Diamagnetism and the Landau bound combined

(a) A particle in the plane has H = Π² + V, where Π = p − A and ħ = 2m = 1. The field curl A is B = 8, and V = r² − 1/(2r). Enclose its lowest energy E₀ over all angular momenta.
(b) As in (a), with V = r² − 1/r.
(c) As in (a), with V = r² − 2/r.

Bounds are rounded outwards (lower ones down, upper ones up). Gaps and percentages come from the rounded numbers as printed.

(a) As [Π₁, Π₂] = iB, Π² − B is a square. By the diamagnetic inequality also Π² ≥ div W − W² for any radial field W, with div W = W′ + W/r. Mixing them in shares θ and 1 − θ gives H ≥ U = V + θB + (1 − θ)(div W − W²).

θ = 0 with W = r/2 + 1/2 has
  U = r² − 1/(2r) + (−r²/4 − r/2 + 3/4 + 1/(2r)) = 3r²/4 − r/2 + 3/4
  U − 2/3 = 3r²/4 − r/2 + 1/12 = (3/4)(r − 1/3)² ≥ 0
so E₀ ≥ 2/3 > 0.66.

θ = 3/4 with W = r + 2 has
  U = r² − 1/(2r) + (3/4)·8 + (1/4)(−r² − 4r − 2 + 2/r) = 3r²/4 − r + 11/2
  U − 31/6 = 3r²/4 − r + 1/3 = (3/4)(r − 2/3)² ≥ 0
so E₀ ≥ 31/6 > 5.16.

Upper bound. Take A azimuthal, of size 4r. Radial states see the potential 17r² − 1/(2r). The state ψ = e^(−a²r²/2) has ⟨rⁿ⁺²⟩/⟨rⁿ⟩ = (n + 2)/(2a²) and ⟨r⟩ = √π/(2a), and kinetic energy a². So ⟨H⟩ = a² + 17/a² − √π·a/2, which has a minimum near a = 2.15, and a = 9/4 gives E₀ ≤ 81/16 + 272/81 − 9√π/8 < 6.43.

So 5.16 ≤ E₀ ≤ 6.43, a gap of 16% of ⟨Π²⟩ (8.13). Numerically (uncertified) E₀ ≈ 6.355. On the same scale the lower bounds 0.66 and 5.16 miss it by 70% and 15%, and the upper by 0.92%.

(b) θ = 0 with W = r/2 + 1 has
  U = r² − 1/r + (−r²/4 − r + 1/r) = 3r²/4 − r
  U + 1/3 = 3r²/4 − r + 1/3 = (3/4)(r − 2/3)² ≥ 0
so E₀ ≥ −1/3 > −0.34.

θ = 2/3 with W = 3 has
  U = r² − 1/r + (2/3)·8 + (1/3)(3/r − 9) = r² + 7/3
  U − 7/3 = r² ≥ 0
so E₀ ≥ 7/3 > 2.33.

Upper bound. Take A azimuthal, of size 4r. Radial states see the potential 17r² − 1/r. The state ψ = e^(−a²r²/2) has ⟨rⁿ⁺²⟩/⟨rⁿ⟩ = (n + 2)/(2a²) and ⟨r⟩ = √π/(2a), and kinetic energy a². So ⟨H⟩ = a² + 17/a² − √π·a, which has a minimum near a = 2.29, and a = 7/3 gives E₀ ≤ 49/9 + 153/49 − 7√π/3 = 3778/441 − 7√π/3 < 4.44.

So 2.33 ≤ E₀ ≤ 4.44, a gap of 25% of ⟨Π²⟩ (8.49). Numerically (uncertified) E₀ ≈ 4.259. On the same scale the lower bounds −0.34 and 2.33 miss it by 54% and 23%, and the upper by 2.1%.

(c) θ = 0 with W = 2 has
  U = r² − 2/r + (2/r − 4) = r² − 4
  U + 4 = r² ≥ 0
so E₀ ≥ −4.

θ = 1/4 with W = 8/3 has
  U = r² − 2/r + (1/4)·8 + (3/4)(8/(3r) − 64/9) = r² − 10/3
  U + 10/3 = r² ≥ 0
so E₀ ≥ −10/3 > −3.34.

Upper bound. Take A azimuthal, of size 4r. Radial states see the potential 17r² − 2/r. Take ψ = (1 + 3r)φ with φ = e^(−9r/2), so that ψ′/φ = −27r/2 − 3/2. Averaging over the normalized φ², ⟨rⁿ⁺¹⟩/⟨rⁿ⟩ = (n + 2)/9, so ⟨1/r⟩ = 9, ⟨r⟩ = 2/9, ⟨r²⟩ = 2/27, ⟨r³⟩ = 8/243 and ⟨r⁴⟩ = 40/2187. Then
  norm = ⟨9r² + 6r + 1⟩ = 2/3 + 4/3 + 1 = 3
  kinetic = ⟨729r²/4 + 81r/2 + 9/4⟩ = 27/2 + 9 + 9/4 = 99/4
  potential = ⟨153r⁴ + 102r³ + 17r² − 18r − 12 − 2/r⟩ = 680/243 + 272/81 + 34/27 − 4 − 12 − 18 = −6460/243
and E₀ ≤ (99/4 − 6460/243)/3 = −1783/2916 < −0.61.

So −3.34 ≤ E₀ ≤ −0.61, a gap of 27% of ⟨Π²⟩ (10.2). Numerically (uncertified) E₀ ≈ −0.691. On the same scale the lower bounds −4.00 and −3.34 miss it by 32% and 26%, and the upper by 0.79%.